Both bounds from the moments of r₁₂: masses 4/3 and 1 with the repulsion 1/(3r)

In the 3D continuum, two particles around a fixed centre have, in scaled units,
H = 3p₁²/8 + p₂²/2 − 1/r₁ − 1/r₂ + V, with V = 1/(3r₁₂).
Bound the lowest energy E.

Final and intermediate bounds are rounded outwards (lower ones down, upper ones up), with their terms rounded in the safe direction and Δ down. Gaps come from the printed bounds.

1. The bare state. Without V the ground state is φ = exp(−4r₁/3 − r₂), at −7/6, and the next level is 3/8 higher. That alone gives E ≥ −1.1667. Convolving the two clouds gives u = r₁₂ the density −(18432u/343 − 1024u²/49)e^(−2u) + (18432u/343 + 768u²/49)e^(−8u/3), so
⟨1/u⟩ = 244/343, ⟨u⟩ = 5295/2744, ⟨u²⟩ = 75/16, ⟨u³⟩ ≈ 13.6750, ⟨u⁴⟩ = 23805/512, ⟨u⁵⟩ ≈ 180.395.

2. Lower bounds. For any f(u), write ⟨f⟩φ as fφ plus a part orthogonal to φ. A state's overlap with the first is limited by its ⟨V⟩, and with the second by its excitation energy, through Cauchy–Schwarz. So E ≥ −7/6 + Δ whenever 0 < Δ < 3/8 and ⟨f⟩²/Δ ≥ ⟨f²/V⟩ + Var f/(3/8 − Δ).
f = 1 is Bazley's choice: ⟨1/V⟩ ≤ 5.7890 allows Δ = 0.1727, so E ≥ −0.9940.
f = 1 − 0.15u: f² = 1 − 0.3u + 0.0225u², ⟨f⟩ ≥ 0.71055, ⟨f²/V⟩ ≤ 2.4934 and Var f ≤ 0.02169. As 0.71055²/0.1932 ≥ 2.4934 + 0.02169/(3/8 − 0.1932), E ≥ −0.9735.
f = 1 − 0.26u + 0.025u²: f² = 1 − 0.52u + 0.1176u² − 0.013u³ + 0.000625u⁴, ⟨f⟩ ≥ 0.61547, ⟨f²/V⟩ ≤ 1.8261 and Var f ≤ 0.02030. As 0.61547²/0.1953 ≥ 1.8261 + 0.02030/(3/8 − 0.1953), E ≥ −0.9714.

3. Upper bounds. The trial state g(u)φ lies ⟨(7/8)g′² + Vg²⟩/⟨g²⟩ above −7/6.
g = 1: E ≤ −7/6 + 0.23713 ≤ −0.9295.
g = 1 + 0.2u: g² = 1 + 0.4u + 0.04u² and g′² = 0.04, so E ≤ −7/6 + (0.035 + 0.39619)/1.9593 ≤ −0.9465.
g = 1 + 0.15u + 0.009u²: g² = 1 + 0.3u + 0.0405u² + 0.0027u³ + 0.000081u⁴ and g′² = 0.0225 + 0.0054u + 0.000324u², so E ≤ −7/6 + (0.03014 + 0.36777)/1.8094 ≤ −0.9467.

Result: −0.9714 ≤ E ≤ −0.9467. Relative to the trial energy's rise above step 1, 0.22, the gaps are 21.5% (constant f), 12.2% (linear f) and 11.2% (quadratic f). A large basis gives −0.9501 (uncertified), 0.0213 above the lower bound and 0.0034 below the upper.